A Jastrow factor for the transverse-field Ising model on a graph of six sites and seven bonds

Each site has a spin ½ with Pauli matrices X, Y, Z, and a string is a product of these. Enclose the lowest eigenvalue E₀ of
  (a) H = −2Z₁Z₂ − 2Z₂Z₃ − 2Z₃Z₄ − 2Z₃Z₅ − 2Z₄Z₅ − 3Z₄Z₆ − 3Z₅Z₆ − 3X₁ − 4X₂ − 3X₃ − 4X₄ − 4X₅ − 4X₆
  (b) H = −Z₁Z₂ − Z₂Z₃ − Z₃Z₄ − Z₃Z₅ − Z₄Z₅ − Z₄Z₆ − Z₅Z₆ − 2X₁ − 2X₂ − 2X₃ − 2X₄ − 2X₅ − 2X₆

Bounds are rounded outwards (lower ones down, upper ones up). Percentages come from the rounded numbers as printed.

(a) Call a bond broken if its ZZ term is positive, and let ψ be the product of a factor x for each broken bond. No off-diagonal element of H is positive, so the least value of Hψ/ψ is a lower bound (Barta). Flipping a spin multiplies ψ by x for each of its bonds that breaks, and by 1/x for each that heals. Divide the size of each ZZ coupling into shares for its first and second site. Then Hψ/ψ is a sum over sites of a field term, the coefficient of X times those factors, and a bond term, the shares of the broken bonds minus those of the others. Each site can be minimized separately. Take
bond | x | shares of its two sites
1–2 | 3/4 | 1, 1
2–3 | 3/4 | 3/2, 1/2
3–4 | 4/5 | 3/4, 5/4
3–5 | 4/5 | 1, 1
4–5 | 7/8 | 1, 1
4–6 | 2/3 | 5/4, 7/4
5–6 | 2/3 | 5/4, 7/4
Each line names a site's bonds, and gives its field term plus its bond term for every pattern, in binary order with 1 for broken (00, 01, 10, 11 for two bonds):
  site 1 (1–2), x = (3/4), shares (1): −9/4 − 1, −4 + 1; least −13/4
  site 2 (1–2, 2–3), x = (3/4, 3/4), shares (1, 3/2): −9/4 − 5/2, −4 + 1/2, −4 − 1/2, −64/9 + 5/2; least −19/4
  site 3 (2–3, 3–4, 3–5), x = (3/4, 4/5, 4/5), shares (1/2, 3/4, 1): −36/25 − 9/4, −9/4 − 1/4, −9/4 − 3/4, −225/64 + 5/4, −64/25 − 5/4, −4 + 3/4, −4 + 1/4, −25/4 + 9/4; least −4
  site 4 (3–4, 4–5, 4–6), x = (4/5, 7/8, 2/3), shares (5/4, 1, 5/4): −28/15 − 7/2, −21/5 − 1, −256/105 − 3/2, −192/35 + 1, −35/12 − 1, −105/16 + 3/2, −80/21 + 1, −60/7 + 7/2; least −161/30
  site 5 (3–5, 4–5, 5–6), x = (4/5, 7/8, 2/3), shares (1, 1, 5/4): −28/15 − 13/4, −21/5 − 3/4, −256/105 − 5/4, −192/35 + 5/4, −35/12 − 5/4, −105/16 + 5/4, −80/21 + 3/4, −60/7 + 13/4; least −149/28
  site 6 (4–6, 5–6), x = (2/3, 2/3), shares (7/4, 7/4): −16/9 − 7/2, −4, −4, −9 + 7/2; least −11/2
So E₀ ≥ −13/4 − 19/4 − 4 − 161/30 − 149/28 − 11/2 ≥ −28.1881.

For an upper bound, take these blocks side by side (unnormalized, with Z = 1 on ↑):
  6|↑↑↑⟩ + 2|↑↑↓⟩ + 3|↑↓↑⟩ + 2|↑↓↓⟩ + 4|↓↑↑⟩ + |↓↑↓⟩ + 3|↓↓↑⟩ + 2|↓↓↓⟩ on sites 1, 2 and 3, with ⟨X₁⟩ = 78/83, ⟨X₂⟩ = 72/83, ⟨X₃⟩ = 56/83, ⟨Z₃⟩ = 57/83, ⟨Z₁Z₂⟩ = 23/83, ⟨Z₂Z₃⟩ = 37/83
  6|↑↑↑⟩ + 2|↑↑↓⟩ + 2|↑↓↑⟩ + |↑↓↓⟩ + 2|↓↑↑⟩ + |↓↑↓⟩ + |↓↓↑⟩ + |↓↓↓⟩ on sites 4, 5 and 6, with ⟨X₄⟩ = ⟨X₅⟩ = ⟨X₆⟩ = 17/26, ⟨Z₄⟩ = ⟨Z₅⟩ = 19/26, ⟨Z₄Z₅⟩ = ⟨Z₄Z₆⟩ = ⟨Z₅Z₆⟩ = 8/13
A term's mean is the product of its parts' means in the blocks. This gives ⟨H⟩ = −2·(23/83) − 2·(37/83) − 2·(57/83)·(19/26) − 2·(57/83)·(19/26) − 2·(8/13) − 3·(8/13) − 3·(8/13) − 3·(78/83) − 4·(72/83) − 3·(56/83) − 4·(17/26) − 4·(17/26) − 4·(17/26) ≤ −24.5356.

Hence −28.1881 ≤ E₀ ≤ −24.5356, a gap of 15% of the trial energy's depth below the spectrum's mean (at 0). Numerically (uncertified) E₀ ≈ −25.4069, so the lower bound has 76% of the slack.

(b) Take
bond | x | shares of its two sites
1–2 | 3/4 | 1/2, 1/2
2–3 | 4/5 | 1/2, 1/2
3–4 | 4/5 | 1/2, 1/2
3–5 | 4/5 | 1/2, 1/2
4–5 | 6/7 | 1/2, 1/2
4–6 | 3/4 | 1/4, 3/4
5–6 | 3/4 | 1/2, 1/2
The site terms are
  site 1 (1–2), x = (3/4), shares (1/2): −3/2 − 1/2, −8/3 + 1/2; least −13/6
  site 2 (1–2, 2–3), x = (3/4, 4/5), shares (1/2, 1/2): −6/5 − 1, −15/8, −32/15, −10/3 + 1; least −7/3
  site 3 (2–3, 3–4, 3–5), x = (4/5, 4/5, 4/5), shares (1/2, 1/2, 1/2): −128/125 − 3/2, −8/5 − 1/2, −8/5 − 1/2, −5/2 + 1/2, −8/5 − 1/2, −5/2 + 1/2, −5/2 + 1/2, −125/32 + 3/2; least −631/250
  site 4 (3–4, 4–5, 4–6), x = (4/5, 6/7, 3/4), shares (1/2, 1/2, 1/4): −36/35 − 5/4, −64/35 − 3/4, −7/5 − 1/4, −112/45 + 1/4, −45/28 − 1/4, −20/7 + 1/4, −35/16 + 3/4, −35/9 + 5/4; least −95/36
  site 5 (3–5, 4–5, 5–6), x = (4/5, 6/7, 3/4), shares (1/2, 1/2, 1/2): −36/35 − 3/2, −64/35 − 1/2, −7/5 − 1/2, −112/45 + 1/2, −45/28 − 1/2, −20/7 + 1/2, −35/16 + 1/2, −35/9 + 3/2; least −177/70
  site 6 (4–6, 5–6), x = (3/4, 3/4), shares (3/4, 1/2): −9/8 − 5/4, −2 − 1/4, −2 + 1/4, −32/9 + 5/4; least −19/8
So E₀ ≥ −13/6 − 7/3 − 631/250 − 95/36 − 177/70 − 19/8 ≥ −14.5665.

For an upper bound, take these blocks side by side:
  4|↑↑↑⟩ + 5|↑↑↓⟩ + 3|↑↓↑⟩ + 5|↑↓↓⟩ + 3|↓↑↑⟩ + 4|↓↑↓⟩ + 4|↓↓↑⟩ + 7|↓↓↓⟩ on sites 1, 2 and 3, with ⟨X₁⟩ = 158/165, ⟨X₂⟩ = 14/15, ⟨X₃⟩ = 10/11, ⟨Z₃⟩ = −13/33, ⟨Z₁Z₂⟩ = 47/165, ⟨Z₂Z₃⟩ = 1/5
  4|↑↑↑⟩ + 2|↑↑↓⟩ + 3|↑↓↑⟩ + 3|↑↓↓⟩ + 3|↓↑↑⟩ + 3|↓↑↓⟩ + 4|↓↓↑⟩ + 7|↓↓↓⟩ on sites 4, 5 and 6, with ⟨X₄⟩ = ⟨X₅⟩ = 102/121, ⟨Z₄⟩ = ⟨Z₅⟩ = −45/121, ⟨X₆⟩ = 108/121, ⟨Z₄Z₅⟩ = 49/121, ⟨Z₄Z₆⟩ = ⟨Z₅Z₆⟩ = 45/121
This gives ⟨H⟩ = −47/165 − 1/5 − (−13/33)·(−45/121) − (−13/33)·(−45/121) − 49/121 − 45/121 − 45/121 − 2·(158/165) − 2·(14/15) − 2·(10/11) − 2·(102/121) − 2·(102/121) − 2·(108/121) ≤ −12.6836.

Hence −14.5665 ≤ E₀ ≤ −12.6836, a gap of 15% of the trial energy's depth below the spectrum's mean (at 0). Numerically E₀ ≈ −13.1235, so the lower bound has 77% of the slack.